Bound states of a waveguide junction with three leads

· · · · · · A ·
· · · · · B C D
· · · · E F G ·
· · · · · H · ·
← I · · J K → ·
· L M N O · · ·
· ↓ · P · · · ·

The lettered columns are 3, 2, 3, 3, 3, 3 and 3 wide, and the rows, from the top, 3, 3, 3, 2, 2, 3 and 1 high. Each arrow continues its row or column to infinity. With hard walls, bound the eigenvalues λₙ of −∇² below the continuum.

Bounds are rounded outwards (lower ones down, upper ones up). Gaps and binding energies come from the printed numbers.

The leads are 2 and 3 wide, so the continuum's edge is π²/9 = 1.096623. Hersch's method gives each shared border its own number p, and adds p∫ψ² over that border to the energy on one side and −p∫ψ² on the other, which changes nothing in total. Each piece then separates into intervals with these Robin coefficients at their ends (∞ at walls), and λ₁ is at least the lowest piece's level. The table gives each interval's two coefficients and its ground state, with rounded constants and coordinates measured within the piece, and adds up the exact levels, each rounded down.

piece | x ends: ground state | y ends: ground state | level ≥
A | (∞, ∞): sin(πx/3) | (−0.85, ∞): sinh(0.839(3−y)) | 1.096 − 0.704 = 0.392
B | (∞, −0.11): sin(0.442x) | (−0.11, ∞): sin(0.442(3−y)) | 0.195 + 0.195 = 0.390
C | (0.11, 0.85): sin(0.444(3−x) + 0.48) | (0.11, 0.85): sin(0.444(3−y) + 0.48) | 0.197 + 0.197 = 0.394
D | (−0.85, ∞): sinh(0.839(3−x)) | (∞, ∞): sin(πy/3) | −0.704 + 1.096 = 0.392
E | (∞, −0.85): sinh(0.839x) | (∞, ∞): sin(πy/3) | −0.704 + 1.096 = 0.392
F | (0.85, 0.11): sin(0.444x + 0.48) | (0.82, 0.11): sin(0.441y + 0.49) | 0.197 + 0.194 = 0.391
G | (−0.11, ∞): sin(0.442(3−x)) | (∞, −0.11): sin(0.442y) | 0.195 + 0.195 = 0.390
H | (∞, ∞): sin(πx/3) | (0.53, −0.82): cosh(0.833y + 0.75) | 1.096 − 0.695 = 0.401
I | (1.44, ∞): sin(0.867(3−x)) | (−0.71, ∞): sinh(0.585(2−y)) | 0.751 − 0.343 = 0.408
J | (∞, −0.8): sinh(0.786x) | (0.47, ∞): sin(1.00(2−y)) | −0.618 + 1.008 = 0.390
K | (0.8, 1.44): sin(0.670(3−x) + 0.44) | (∞, −0.53): sinh(0.213y) | 0.448 − 0.046 = 0.402
L | (∞, −0.3): sin(0.181x) | (0.84, 0.71): cos(0.604y − 0.95) | 0.032 + 0.365 = 0.397
M | (0.3, −0.81): cosh(0.837x + 0.37) | (∞, ∞): sin(πy/3) | −0.702 + 1.096 = 0.394
N | (0.81, −0.57): sinh(0.563x + 0.86) | (1.22, ∞): sin(0.845(3−y)) | −0.318 + 0.714 = 0.396
O | (0.57, ∞): sin(0.742(3−x)) | (∞, −0.47): sinh(0.385y) | 0.550 − 0.149 = 0.401
P | (∞, ∞): sin(πx/3) | (∞, −1.22): sinh(0.831y) | 1.096 − 0.690 = 0.406

The lead at L, with p = −0.84, has π²/9 − 0.84² ≥ 0.391 and the leads at I and K, with p = −1.44, have π²/4 − 1.44² ≥ 0.393. So λ₁ ≥ 0.390.

Cutting off a lead 1.5 widths down with a Robin wall of coefficient κ leaves a tail that costs at least its threshold minus κ². So λₙ is at least the smaller of that and the cut region's n-th level, which finite elements bound by Lehmann–Goerisch. The same functions, with tails that decay at the rate κ, give upper bounds. Binding is the edge minus the upper bound.

n | widest lead's κ | lower | upper | binding/edge | gap/binding
1 | 0.811 | 0.438730 | 0.438734 | 60.0% | 0.00061%
2 | 0.5272 | 0.818508 | 0.818541 | 25.4% | 0.012%
3 | 0.4852 | 0.861078 | 0.861139 | 21.5% | 0.026%
4 | 0.3705 | 0.959222 | 0.959250 | 12.5% | 0.020%

Neumann cuts at the arrows' tails (Robin ones in narrower leads) leave level 5 at or above 1.180, so exactly four levels lie below the edge. The maps give the trial probabilities in percent (uncertified), with the sign of ψ, or ± where both signs matter.

n = 1, with under 1% in the leads:
 ·  ·  ·  ·  ·  1  ·
 ·  ·  ·  · 19 29  1
 ·  ·  ·  1 29 19  ·
 ·  ·  ·  ·  1  ·  ·
<1  ·  · <1 <1  ·  ·
<1 <1 <1 <1  ·  ·  ·
 ·  · <1  ·  ·  ·  ·

n = 2, with under 1% in the leads:
  ·   ·   ·   ·   ·  −5   ·
  ·   ·   ·   ·  ±3 −36  −5
  ·   ·   ·  +5 +36  ±3   ·
  ·   ·   ·   ·  +6   ·   ·
 <1   ·   ·  <1  +1   ·   ·
 <1  <1  <1  <1   ·   ·   ·
  ·   ·  <1   ·   ·   ·   ·

n = 3, with 7% in the leads:
  ·   ·   ·   ·   ·  <1   ·
  ·   ·   ·   ·  <1  <1  <1
  ·   ·   ·  <1  <1  <1   ·
  ·   ·   ·   ·  <1   ·   ·
 +4   ·   ·  +1  <1   ·   ·
+41 +17 +22  +7   ·   ·   ·
  ·   ·  +1   ·   ·   ·   ·

n = 4, with 6% in the leads:
  ·   ·   ·   ·   ·  <1   ·
  ·   ·   ·   ·  <1  <1  <1
  ·   ·   ·  <1  <1  <1   ·
  ·   ·   ·   ·  <1   ·   ·
 −3   ·   ·  +5  <1   ·   ·
−23  ±2 +32 +28   ·   ·   ·
  ·   ·  +1   ·   ·   ·   ·